The magnetization curve of a spin-½ Heisenberg strip with two sites and one pentagon per cell

Each cell n ∈ ℤ has spins aₙ and bₙ of length ½ (ħ = 1), and

H = H₀ − h Sᶻ_total, with H₀ = Σₙ [aₙ·bₙ + aₙ·aₙ₊₁ + bₙ·bₙ₊₂].

Bound M, the ground state's Sᶻ per cell, for h ≥ 0.

Bounds on energies, M and h are rounded outwards (lower ones down, upper ones up). Widths come from the printed bounds.

Let e(h) be the ground-state energy per cell. At h = 2, the translates of

K = 0.5 a₁·b₁ + 0.5 a₃·b₃ + 0.5 a₁·a₂ + 0.5 a₂·a₃ + b₁·b₃ − 0.65 aᶻ₁ − 0.7 aᶻ₂ − 0.65 aᶻ₃ − bᶻ₁ − bᶻ₃

add up to H. The cluster also holds b₂, which this operator leaves free but the sectors count. The lowest sectors of K begin at −1.615 for total Sᶻ = 0 (20 states), −(26 + √41)/20 ≈ −1.6202 for 1 (15), −(26 + √41)/20 ≈ −1.6202 for 2 (6) and −1.25 for 3 (1). So e(2) ≥ −1.621.

Below, L ≤ e comes in the same way from clusters of up to nine spins, with the best added operator that cancels between translates. These are separate certificates, which are not printed, and L(2) = −1.511 improves on the bound from K. A matrix-product state with ⟨H₀⟩ ≤ ε and magnetization m (both rounded safely) gives e ≤ U = ε − hm, rounded up. Reversing all spins shows that M ≥ 0 for h > 0. A ground state at h is a trial state at h′, so (h′ − h)M ≤ U(h) − L(h′), and the best h′ on each side gives the last column. A cluster certificate proves M = 1 for h > 2.711.

h | ε | m | U | L | proved M
0 | −0.9667 | 0 | −0.9667 | −1.058 | within ±0.20
0.25 | −0.9595 | 0.0368 | −0.9687 | −1.063 | 0 to 0.26
0.5 | −0.9292 | 0.1175 | −0.9879 | −1.079 | 0 to 0.32
0.75 | −0.8828 | 0.1915 | −1.0264 | −1.111 | 0 to 0.37
1 | −0.8343 | 0.25 | −1.0843 | −1.159 | 0.02 to 0.42
1.25 | −0.7835 | 0.2928 | −1.1495 | −1.225 | 0.09 to 0.49
1.5 | −0.6763 | 0.3714 | −1.2334 | −1.305 | 0.16 to 0.56
1.75 | −0.6373 | 0.3953 | −1.329 | −1.395 | 0.22 to 0.66
2 | −0.356 | 0.5467 | −1.4494 | −1.511 | 0.29 to 0.74
2.25 | −0.1528 | 0.6428 | −1.5991 | −1.659 | 0.40 to 0.81
2.5 | 0.2079 | 0.7946 | −1.7786 | −1.821 | 0.53 to 0.89
2.75 | 0.75 | 1 | −2 | −2 | 1

The trial magnetization rises at every step of this grid until it saturates.

At h = 1.25, the rows 0.5 and 2 give (−1.079 + 1.1495)/0.75 ≤ M ≤ (−1.1495 + 1.511)/0.75. That interval depends on the cluster (a run of sites in the order a₁, b₁, a₂, …) as follows. The row a₁…b₃ beats the −1.621 of K on the same cluster, because K has only simple weights and no other added operator.

best of up to three clusters of each length, by the sum of both L | L(0.5) | L(2) | M(1.25) | width, as a part of saturation | time
b₁…b₃ | −1.50001 | −1.632 | 0 to 0.65 | 65% | 0.07 s
a₁…b₃ | −1.297 | −1.601 | 0 to 0.61 | 61% | 0.1 s
a₁…a₄ | −1.281 | −1.6 | 0 to 0.61 | 61% | 0.2 s
a₁…b₄ | −1.281 | −1.6 | 0 to 0.61 | 61% | 0.4 s
first table (up to 9 spins) | −1.079 | −1.511 | 0.09 to 0.49 | 40% | 4 s

The rounded table can't prove an exactly flat plateau, but it limits how wide one can be. A state of magnetization M has ⟨H₀⟩ ≥ L + hM for every row of the first table. To be a ground state it must lie at or below every trial energy, which is possible only between the fields listed here for chosen values of M.

M | ⟨H₀⟩ ≥ | lowest h | highest h
0 | −1.058 | 0 | (−0.8343 + 1.058)/0.25 ≤ 0.90
1/2 | −0.511 | (−0.511 + 0.7835)/(0.5 − 0.2928) ≥ 1.31 | (0.2079 + 0.511)/(0.7946 − 0.5) ≤ 2.45